The one-dimensional exponential model of B²⁺

Three electrons on a continuous line repel by w(r) = exp(−r/3), in atomic units. A nucleus of charge 5 attracts each with v(x) = −5 exp(−|x|/3). E is the lowest doublet, and E′ the lowest quartet.

Bounds, including those on v, orbital energies and Onsager's cost, are rounded outwards (lower ones down, upper ones up). Gaps and the percentage recovered come from the printed numbers.

Cutting the line at ±9 with Neumann conditions can only lower E, and v ≥ −0.249 outside. With one, two or three electrons out there, their repulsion dropped and the rest bounded as below, the energy is at least −7.116 − 0.249 = −7.365, −3.955 − 2 × 0.249 = −4.453 or −3 × 0.249 = −0.747. So a lower bound for |x| < 9 holds on the whole line, up to −7.365.

At the nucleus, v(0) = −5. Inside the cuts, orbitals 1 to 6 have energies of at least −3.955, −2.749, −2.068, −1.519, −1.119, −0.791. Dropping w gives E ≥ −2 × 3.955 − 2.749 = −10.659.

Onsager: w is positive definite, so the three electrons with countercharge 2.3 at 0 have energy ≥ 0, self-terms included. In place of their repulsion, v becomes −2.7 exp(−|x|/3), at a cost of ½(3 + 2.3²)w(0) ≤ 4.145. The new levels inside the cuts give E ≥ −2 × 2.021 − 1.260 − 4.145 = −9.447, recovering 60% of w's effect (about 2.03).

A preliminary trial state gives E ≤ −8.62. Bazley's inequality w ≥ P[P(w + c)⁻¹P]⁻¹P − c holds for any projection P and shift c > 0. If P keeps the orbital products with energy under the cutoff −8.62 + 3c, all others stay at or above −8.62, and a finite matrix gives the bound. Projected singly, the pairs in the orbitals (1,1,2), even or odd under exchange, would trade means for harmonic means:
pair | number | ⟨w⟩ | 1/⟨1/(w + 0.15)⟩ − 0.15
(1,1) even | 1 | 0.802 | 0.780
(1,2) odd | 1.5 | 0.676 − 0.071 ≈ 0.605 | 0.580
(1,2) even | 0.5 | 0.676 + 0.071 ≈ 0.747 | 0.713
First order is about −10.659 + 0.802 + 1.5 × 0.605 + 0.5 × 0.747 ≈ −8.576. The cutoff −8.17 keeps twelve doublets and gives −8.640. The best trial state's main configurations in the first eight orbitals have these uncertified weights.
orbitals | energy | in that matrix's lowest state | in the best trial state
(1,1,2) | −2 × 3.955 − 2.749 = −10.659 | 0.9615 | 0.9577
(1,1,4) | −2 × 3.955 − 1.519 = −9.429 | 0.0269 | 0.0284
(1,2,3) | −3.955 − 2.749 − 2.068 = −8.772 | 0.0113 | 0.0130
(1,1,6) | −2 × 3.955 − 0.791 = −8.701 | 0.0003 | 0.0003
(1,2,5) | −3.955 − 2.749 − 1.119 = −7.823 | left out | 0.0002
all others | – | under 0.0005 | 0.0004

Rayleigh–Ritz with walls at ±9 gives upper bounds, and gaps are relative to w's effect, 2.03.
c | cutoff | Neumann states | lower | upper | gap | time
0.15 | −8.17 | 12 | −8.640 | −8.626 | 0.69% | 30 ms
0.5 | −7.12 | 29 | −8.6332 | −8.6274 | 0.29% | 40 ms
1 | −5.62 | 85 | −8.6300 | −8.6281 | 0.094% | 40 ms
2 | −2.62 | 445 | −8.62890 | −8.62839 | 0.025% | 0.13 s
3 | 0.38 | 1257 | −8.62867 | −8.62844 | 0.011% | 0.95 s
At the fixed cutoff −2.62, c = 0.1 gives −8.63018, c = 1 gives −8.62920, c = 2 gives −8.62890 and c = 2.2 gives only the omitted states' −2.62 − 3 × 2.2 = −9.22. Altogether −8.62867 ≤ E ≤ −8.62844.

The same method encloses the other state.
state | bound without w (inside the cuts) | main orbitals and weight | lower | upper | minus E
lowest quartet | −8.772 | (1,2,3), 93% | −7.240556 | −7.240505 | [1.387884, 1.388165]

Heavier nuclei give:
nuclear charge | E | E′ − E
6 | [−10.97328, −10.97268] | [1.69199, 1.69267]
7 | [−13.36089, −13.36059] | [1.97940, 1.97980]
9 | [−18.23106, −18.23070] | [2.51540, 2.51590]